From DQ towards DQG, one inequality at a time: tetrafluoroethylene (C₂F₄), (4e, 4o)

The model geometry is planar D2h, with these bond lengths in Å: C1–F1, C1–F2, C2–F3, C2–F4 1.32; C1–C2 1.33. Angle: F1–C1–C2 124°. H is the Coulomb Hamiltonian of 4 electrons in the 4 natural orbitals of a ¹Ag CASSCF/cc-pVDZ solution, with 22 inner orbitals (5 ag, 1 b₁g, 1 b₂g, 4 b₃g, 1 au, 5 b₁u, 4 b₂u, 1 b₃u) kept full. This finite model is defined by its integrals in double precision, and its lower bounds say nothing about the continuum.

Orbitals (D2h labels; main atomic weights):
1 (ag): σ(C1–C2); C 2p 56%, C 2s 39%
2 (b₃u): mixed π; C 2p 94%
3 (b₂g): π*(C1–C2); C 2p 88%, F 2p 9%
4 (b₁u): σ*(C1–C2); C 2s 67%, C 2p 25%

The determinant Φ with occupations |2200⟩ lies at −473.4386 hartree. E is H's lowest singlet eigenvalue, in millihartree (mEh) from there, and −E will be called the correlation energy. Starting from the DQ lower bound, how much does each short violated inequality of type G buy?

Energy bounds are rounded outwards (lower ones down, upper ones up). The gaps and percentages that follow come from the printed numbers.

⟨H⟩ is linear in the one- and two-electron density matrices (the moments), so its minimum under conditions that every state obeys is a lower bound, here certified in interval arithmetic. The minimizing moments are called the optimum. With annihilators a, occupations n = a†a and their total N, ⟨B†B⟩ ≥ 0 for any linear combination B of monomials aa (D), a†a† (Q) or a†a (G). The moments are spin-invariant, and obey the sum rules ⟨X(N − 4)⟩ = ⟨XS_z⟩ = 0 for X = 1 or a†a.

Full CI (8 ¹Ag functions) gives a state Ψ with the leading weights |2200⟩ 0.9536, |2020⟩ 0.0303, |1111⟩ 0.0117, |0202⟩ 0.0031, |2002⟩ 0.0008, |0022⟩ 0.0004 and occupations 1.981, 1.925, 0.073, 0.020. Ψ proves E ≤ −61.753 and is numerically exact, so a lower bound's gap to that is its own slack. DQ gives E ≥ −162.6, a gap of 163% of the correlation energy, and DQG gives E ≥ −63.386 (2.6%, in 0.08 s). Each step below finds a few monomials that expose a violation in the last optimum, imposes the condition on all their combinations (a small block of its matrix), and minimizes again. Progress is given as a share of the way from DQ to DQG. Moments are uncertified, and those of the DQ optimum include the occupations 1.906, 1.906, 0.094, 0.094.

Step 1. The optimum violates G on orbitals 1 [σ(C1–C2)], 2 [mixed π], 3 [π*(C1–C2)] and 4 [σ*(C1–C2)]. Take B₁ = a†₃↑a₂↑, B₂ = a†₁↑a₄↑ and B₃ = a†₁↓a₄↓.
rounded mean of | Ψ | DQ
B₁†B₁ = n₂↑(1−n₃↑) = n₂↑ − n₂↑n₃↑ | 0.961 | 0.953
B₂†B₂ = (1−n₁↑)n₄↑ = n₄↑ − n₁↑n₄↑ | 0.008 | 0.047
B₃†B₃ = (1−n₁↓)n₄↓ = n₄↓ − n₁↓n₄↓ | 0.008 | 0.047
B₁†B₂ = a†₂↑a₃↑a†₁↑a₄↑ = −a†₁↑a†₂↑a₄↑a₃↑ | 0.028 | 0.212
B₁†B₃ = a†₂↑a₃↑a†₁↓a₄↓ = −a†₁↓a†₂↑a₄↓a₃↑ | 0.062 | 0.214
B₂†B₃ = a†₄↑a₁↑a†₁↓a₄↓ = −a†₁↓a†₄↑a₄↓a₁↑ | 0.003 | 0.000
For B = B₁ − 2B₂ − 2B₃, the last column gives ⟨B†B⟩ = 0.953 + 4×0.047 + 4×0.047 − 4×0.212 − 4×0.214 + 8×0.000 = −0.375, against 0.689 in Ψ. Then E ≥ −132.8, up by 29.8, and 30% of the way.

Step 2. The optimum violates G on orbitals 1 [σ(C1–C2)], 2 [mixed π], 3 [π*(C1–C2)] and 4 [σ*(C1–C2)]. Take B₁ = a†₃↑a₂↑, B₂ = a†₂↓a₃↓ and B₃ = a†₁↑a₄↑.
rounded mean of | Ψ | after step 1
B₁†B₁ = n₂↑(1−n₃↑) = n₂↑ − n₂↑n₃↑ | 0.961 | 0.956
B₂†B₂ = (1−n₂↓)n₃↓ = n₃↓ − n₂↓n₃↓ | 0.035 | 0.044
B₃†B₃ = (1−n₁↑)n₄↑ = n₄↑ − n₁↑n₄↑ | 0.008 | 0.039
B₁†B₂ = a†₂↑a₃↑a†₂↓a₃↓ = a†₂↑a†₂↓a₃↓a₃↑ | −0.171 | −0.229
B₁†B₃ = a†₂↑a₃↑a†₁↑a₄↑ = −a†₁↑a†₂↑a₄↑a₃↑ | 0.028 | 0.159
B₂†B₃ = a†₃↓a₂↓a†₁↑a₄↑ = −a†₁↑a†₃↓a₄↑a₂↓ | −0.006 | 0.008
For B = B₁ + 2B₂ − 2B₃, the last column gives ⟨B†B⟩ = 0.956 + 4×0.044 + 4×0.039 − 4×0.229 − 4×0.159 − 8×0.008 = −0.328, against 0.385 in Ψ. Then E ≥ −111.4, up by 21.4, and 52% of the way.

Step 3. The optimum violates G on orbitals 3 [π*(C1–C2)] and 4 [σ*(C1–C2)]. Take B₁ = a†₄↑a₃↓ and B₂ = a†₃↑a₄↓.
rounded mean of | Ψ | after step 2
B₁†B₁ = n₃↓(1−n₄↑) = n₃↓ − n₃↓n₄↑ | 0.031 | −0.003
B₂†B₂ = (1−n₃↑)n₄↓ = n₄↓ − n₃↑n₄↓ | 0.005 | −0.003
B₁†B₂ = a†₃↓a₄↑a†₃↑a₄↓ = −a†₃↑a†₃↓a₄↓a₄↑ | −0.006 | −0.010
The last column's −0.003 for B₁ is already impossible, and the cross term makes it worse. For B = B₁ + B₂, ⟨B†B⟩ = −0.003 − 0.003 − 2×0.010 = −0.026, against 0.024 in Ψ. Then E ≥ −110.8, up by 0.6, and 52% of the way.

Step 4. The optimum violates G on orbitals 1 [σ(C1–C2)], 2 [mixed π], 3 [π*(C1–C2)] and 4 [σ*(C1–C2)]. Take B₁ = a†₄↓a₁↓, B₂ = a†₃↓a₂↓ and B₃ = a†₁↑a₄↑.
rounded mean of | Ψ | after step 3
B₁†B₁ = n₁↓(1−n₄↓) = n₁↓ − n₁↓n₄↓ | 0.989 | 0.967
B₂†B₂ = n₂↓(1−n₃↓) = n₂↓ − n₂↓n₃↓ | 0.961 | 0.967
B₃†B₃ = (1−n₁↑)n₄↑ = n₄↑ − n₁↑n₄↑ | 0.008 | 0.033
B₁†B₂ = a†₁↓a₄↓a†₃↓a₂↓ = −a†₁↓a†₃↓a₄↓a₂↓ | −0.014 | −0.003
B₁†B₃ = a†₁↓a₄↓a†₁↑a₄↑ = a†₁↑a†₁↓a₄↓a₄↑ | −0.057 | −0.172
B₂†B₃ = a†₂↓a₃↓a†₁↑a₄↑ = −a†₁↑a†₂↓a₄↑a₃↓ | 0.062 | 0.144
For B = B₁ − B₂ + 5B₃, the last column gives ⟨B†B⟩ = 0.967 + 0.967 + 25×0.033 + 2×0.003 − 10×0.172 − 10×0.144 = −0.395, against 0.988 in Ψ. Then E ≥ −98.3, up by 12.5, and 65% of the way.

Step 5. The optimum violates G on orbitals 1 [σ(C1–C2)], 2 [mixed π], 3 [π*(C1–C2)] and 4 [σ*(C1–C2)]. Take B₁ = a†₄↓a₁↓, B₂ = a†₃↓a₂↓ and B₃ = a†₂↑a₃↑.
rounded mean of | Ψ | after step 4
B₁†B₁ = n₁↓(1−n₄↓) = n₁↓ − n₁↓n₄↓ | 0.989 | 0.973
B₂†B₂ = n₂↓(1−n₃↓) = n₂↓ − n₂↓n₃↓ | 0.961 | 0.973
B₃†B₃ = (1−n₂↑)n₃↑ = n₃↑ − n₂↑n₃↑ | 0.035 | 0.027
B₁†B₂ = a†₁↓a₄↓a†₃↓a₂↓ = −a†₁↓a†₃↓a₄↓a₂↓ | −0.014 | −0.012
B₁†B₃ = a†₁↓a₄↓a†₂↑a₃↑ = −a†₁↓a†₂↑a₄↓a₃↑ | 0.062 | 0.136
B₂†B₃ = a†₂↓a₃↓a†₂↑a₃↑ = a†₂↑a†₂↓a₃↓a₃↑ | −0.171 | −0.130
For B = B₁ − B₂ − 6B₃, the last column gives ⟨B†B⟩ = 0.973 + 0.973 + 36×0.027 + 2×0.012 − 12×0.136 − 12×0.130 = −0.250, against 0.442 in Ψ. Then E ≥ −96.7, up by 1.6, and 66% of the way.

Step 6. The optimum violates G on orbitals 3 [π*(C1–C2)] and 4 [σ*(C1–C2)]. Take B₁ = a†₄↓a₃↓ and B₂ = a†₃↑a₄↑.
rounded mean of | Ψ | after step 5
B₁†B₁ = n₃↓(1−n₄↓) = n₃↓ − n₃↓n₄↓ | 0.0356 | 0.0052
B₂†B₂ = (1−n₃↑)n₄↑ = n₄↑ − n₃↑n₄↑ | 0.0090 | 0.0005
B₁†B₂ = a†₃↓a₄↓a†₃↑a₄↑ = a†₃↑a†₃↓a₄↓a₄↑ | 0.0058 | 0.0059
In the last column the cross term's size exceeds the Cauchy–Schwarz limit √(0.0052×0.0005) = 0.0016. For B = B₁ − B₂, ⟨B†B⟩ = 0.0052 + 0.0005 − 2×0.0059 = −0.0061, against 0.0330 in Ψ. Then E ≥ −96.4, up by 0.3, and 67% of the way.

Step 7. The optimum violates G on orbitals 1 [σ(C1–C2)], 2 [mixed π], 3 [π*(C1–C2)] and 4 [σ*(C1–C2)]. Take B₁ = a†₃↑a₂↑, B₂ = a†₃↓a₂↓ and B₃ = a†₁↑a₄↑.
rounded mean of | Ψ | after step 6
B₁†B₁ = n₂↑(1−n₃↑) = n₂↑ − n₂↑n₃↑ | 0.961 | 0.966
B₂†B₂ = n₂↓(1−n₃↓) = n₂↓ − n₂↓n₃↓ | 0.961 | 0.966
B₃†B₃ = (1−n₁↑)n₄↑ = n₄↑ − n₁↑n₄↑ | 0.008 | 0.026
B₁†B₂ = a†₂↑a₃↑a†₃↓a₂↓ = −a†₂↑a†₃↓a₃↑a₂↓ | 0.003 | 0.001
B₁†B₃ = a†₂↑a₃↑a†₁↑a₄↑ = −a†₁↑a†₂↑a₄↑a₃↑ | 0.028 | 0.117
B₂†B₃ = a†₂↓a₃↓a†₁↑a₄↑ = −a†₁↑a†₂↓a₄↑a₃↓ | 0.062 | 0.129
For B = B₁ + B₂ − 7B₃, the last column gives ⟨B†B⟩ = 0.966 + 0.966 + 49×0.026 + 2×0.001 − 14×0.117 − 14×0.129 = −0.236, against 1.060 in Ψ. Then E ≥ −95.9, up by 0.5, and 67% of the way.

Step 8. The optimum violates G on orbitals 1 [σ(C1–C2)], 2 [mixed π], 3 [π*(C1–C2)] and 4 [σ*(C1–C2)]. Take B₁ = a†₄↑a₂↓, B₂ = a†₂↑a₄↓ and B₃ = a†₁↑a₃↓.
rounded mean of | Ψ | after step 7
B₁†B₁ = n₂↓(1−n₄↑) = n₂↓ − n₂↓n₄↑ | 0.9577 | 0.9616
B₂†B₂ = (1−n₂↑)n₄↓ = n₄↓ − n₂↑n₄↓ | 0.0050 | 0.0239
B₃†B₃ = (1−n₁↑)n₃↓ = n₃↓ − n₁↑n₃↓ | 0.0044 | 0.0188
B₁†B₂ = a†₂↓a₄↑a†₂↑a₄↓ = −a†₂↑a†₂↓a₄↓a₄↑ | 0.0283 | 0.0912
B₁†B₃ = a†₂↓a₄↑a†₁↑a₃↓ = a†₁↑a†₂↓a₄↑a₃↓ | −0.0619 | −0.1244
B₂†B₃ = a†₄↓a₂↑a†₁↑a₃↓ = −a†₁↑a†₄↓a₃↓a₂↑ | −0.0027 | 0.0000
For B = B₁ − 3B₂ + 5B₃, the last column gives ⟨B†B⟩ = 0.9616 + 9×0.0239 + 25×0.0188 − 6×0.0912 − 10×0.1244 − 30×0.0000 = −0.1445, against 0.4049 in Ψ. Then E ≥ −95.9, with no visible gain.

Step 9. The optimum violates G on orbital 2 [mixed π]. For B = a†₂↑a₂↓, B†B = (1−n₂↑)n₂↓ = n₂↓ − n₂↑n₂↓ has the mean 0.0058 in Ψ, but −0.0018 in that optimum. Then E ≥ −95.8, up by 0.1, and 67% of the way.

Step 10. The optimum violates G on orbitals 1 [σ(C1–C2)], 2 [mixed π], 3 [π*(C1–C2)] and 4 [σ*(C1–C2)]. Take B₁ = a†₄↓a₃↓ and B₂ = a†₁↑a₂↑.
rounded mean of | Ψ | after step 9
B₁†B₁ = n₃↓(1−n₄↓) = n₃↓ − n₃↓n₄↓ | 0.0356 | 0.0103
B₂†B₂ = (1−n₁↑)n₂↑ = n₂↑ − n₁↑n₂↑ | 0.0084 | 0.0015
B₁†B₂ = a†₃↓a₄↓a†₁↑a₂↑ = a†₁↑a†₃↓a₄↓a₂↑ | 0.0079 | 0.0056
In the last column the cross term's size exceeds the Cauchy–Schwarz limit √(0.0103×0.0015) = 0.0039. For B = B₁ − 2B₂, ⟨B†B⟩ = 0.0103 + 4×0.0015 − 4×0.0056 = −0.0061, against 0.0376 in Ψ. Then E ≥ −95.8, with no visible gain.

Some later steps, taken in the same way:
step | type | the block's lowest eigenvalue | E ≥ | of the way | gap over −E
15 | G | −0.00019 | −95.3 | 68% | 54%
16 | G | −0.00013 | −95.3 | 68% | 54%

At step 10, withdrawing the block of step 1, 2, 3, 4, 5, 6, 7, 8, 9 or 10 would cost under 0.1, 14.4, under 0.1, 11.0, 1.3, 0.1, 0.6, 0.1, 0.1 or under 0.1 mEh. After step 16 the search finds nothing more to add. After step 16, the whole matrix still has an eigenvalue of −0.080 in G.